Casimir bounds for Fe₅Mn₄ as a 9-site fragment of the triangular lattice

Sites 1, 2, 7, 8 are Mn³⁺ (s = 2); sites 3, 4, 5, 6, 9 are Fe³⁺ (s = 5/2). H = Σ J Sᵢ·Sⱼ over 10 bonds (model values, cm⁻¹):
J = 40 on 4–5, 5–6
J = 30 on 1–3, 2–4, 6–7, 8–9
J = 20 on 2–3, 7–9
J = −4 on 1–2, 7–8
Bound E₀, the lowest of its 4,860,000 energies, by splitting H into solvable pieces.

Bounds are rounded outwards (lower ones down, upper ones up). Gaps, the slack and its shares come from the printed numbers.

If H is a sum of pieces, E₀ is at least the sum of their lowest eigenvalues. S(A) sums the spins on the sites A, so S(A)² = Σ s(s+1) + 2Σ Sᵢ·Sⱼ. Two such spins of sizes a and b, coupled to c (written a ⊗ b → c), have S(A)·S(B) = [c(c+1) − a(a+1) − b(b+1)]/2. Images are under (1 8)(2 7)(3 9)(4 6).

Minimizing each bond, E₀ ≥ −2×4×2×2 − 4×30×2×(5/2 + 1) − 2×20×2×(5/2 + 1) − 2×40×(5/2)×(5/2 + 1) = −1852. That would need S₅·S(4,6) = −2×8.75 = −17.5, below its minimum −15.

A star is a site with some of its neighbours. A linear program shares the couplings among stars:
  20 S₃·S(1,2) ≥ −20×(5/2)×(4 + 1) = −250; likewise S₉·S(7,8)
  30 S₄·S(2,5) ≥ −30×(5/2)×(9/2 + 1) = −412.5; likewise S₆·S(5,7)
  10 S₅·S(4,6) ≥ −10×(5/2)×(5 + 1) = −150
  −4 S₁·S₂ ≥ −4×2×2 = −16; likewise S₇·S₈
  10 S₁·S₃ ≥ −10×2×(5/2 + 1) = −70; likewise S₈·S₉
Pairs in several pieces get their full J: 20 + 10 = 30 on 1–3; 30 + 10 = 40 on 4–5 (and pairs equivalent by symmetry). So E₀ ≥ −2×250 − 2×412.5 − 150 − 2×16 − 2×70 = −1647. Triangles such as S(1,2,3)² gain nothing.

Any state's mean energy bounds E₀ from above. A collinear state with 3, 4, 6, 9 down satisfies every bond and gives −2×250 − 4×150 − 2×100 − 2×16 = −1332. In a coupled state Sᵢ acts as gᵢS(A) (projection theorem), with g = 1 at first. Joining A to B adds the energy K times the product S(A)·S(B), where K = Σ J gᵢgⱼ over the bonds between them:
  Align S(1,2) to 4: g = 1/2, inner bonds −4×4 = −16.
  Align S(4,6) to 5: g = 1/2.
  Align S(7,8) to 4: g = 1/2, inner bonds −4×4 = −16.
  S(1,2) with S₃, 4 ⊗ 5/2 → 3/2: product (3.75 − 20 − 8.75)/2 = −12.5, K = 30×(1/2) + 20×(1/2) = 25, energy −312.5; g scales by (20 − 12.5)/3.75 = 2 and −1.
  S(7,8) with S₉, 4 ⊗ 5/2 → 3/2: product (3.75 − 20 − 8.75)/2 = −12.5, K = 20×(1/2) + 30×(1/2) = 25, energy −312.5; g scales by (20 − 12.5)/3.75 = 2 and −1.
  S(1,2,3) with S(7,8,9), 3/2 ⊗ 3/2 → 3: product (12 − 3.75 − 3.75)/2 = 2.25, K = 0, energy 0; g scales by 1/2 and 1/2.
  S(4,6) with S₅, 5 ⊗ 5/2 → 5/2: product (8.75 − 30 − 8.75)/2 = −15, K = 2×40×(1/2) = 40, energy −600; g scales by (30 − 15)/8.75 = 12/7 and −5/7.
  S(1,2,3,7,8,9) with S(4,5,6), 3 ⊗ 5/2 → 1/2: product (0.75 − 12 − 8.75)/2 = −10, K = 2×30×(1/2)×(6/7) = 180/7, energy −1800/7.
So E₀ ≤ −2×16 − 2×312.5 − 600 − 1800/7 = −10599/7, with S = 1/2.

method | certified E₀ | relative gap to −1581.8
10 bonds | ≥ −1852.0 | 17%
+ 15 stars | ≥ −1647.0 | 4.1%
+ 2 triangles | ≥ −1647.0 | 4.1%
+ mixtures of S(A)², S(B)², S(A)·S(B) (0.4 s) | ≥ −1647.0 | 4.1%
SDP, ⟨O†O⟩ ≥ 0 for O linear in the spins (20 moments, <0.1 s) | ≥ −1907.4 | 21%
SDP, O quadratic (366 moments, 0.1 s) | ≥ −1586.4 | 0.29%
collinear | ≤ −1332.0 | 16%
coupled | ≤ −1514.1 | 4.3%
matrix-product state (80 multiplets kept, S = 1/2, 0.6 s) | ≤ −1581.8 | 0

Uncertified ⟨Sᵢ·Sⱼ⟩, averaged over images, in the matrix-product state (coupled state in brackets): 3.68 (4.00) on 1–2, −6.64 (−6.25) on 1–3, −5.45 (−6.25) on 2–3, −5.84 (−4.29) on 2–4, −7.32 (−7.50) on 4–5. The last split's slack, −1581.8 + 1647 = 65.2, divides among its pieces by how far their means in that state (from unrounded correlations) exceed their minima:
piece | mean | minimum | share with images
30 S₄·S(2,5) | −394.8 | −412.5 | 54%
20 S₃·S(1,2) | −241.8 | −250 | 25%
10 S₁·S₃ | −66.4 | −70 | 11%
10 S₅·S(4,6) | −146.3 | −150 | 6%
−4 S₁·S₂ | −14.7 | −16 | 4%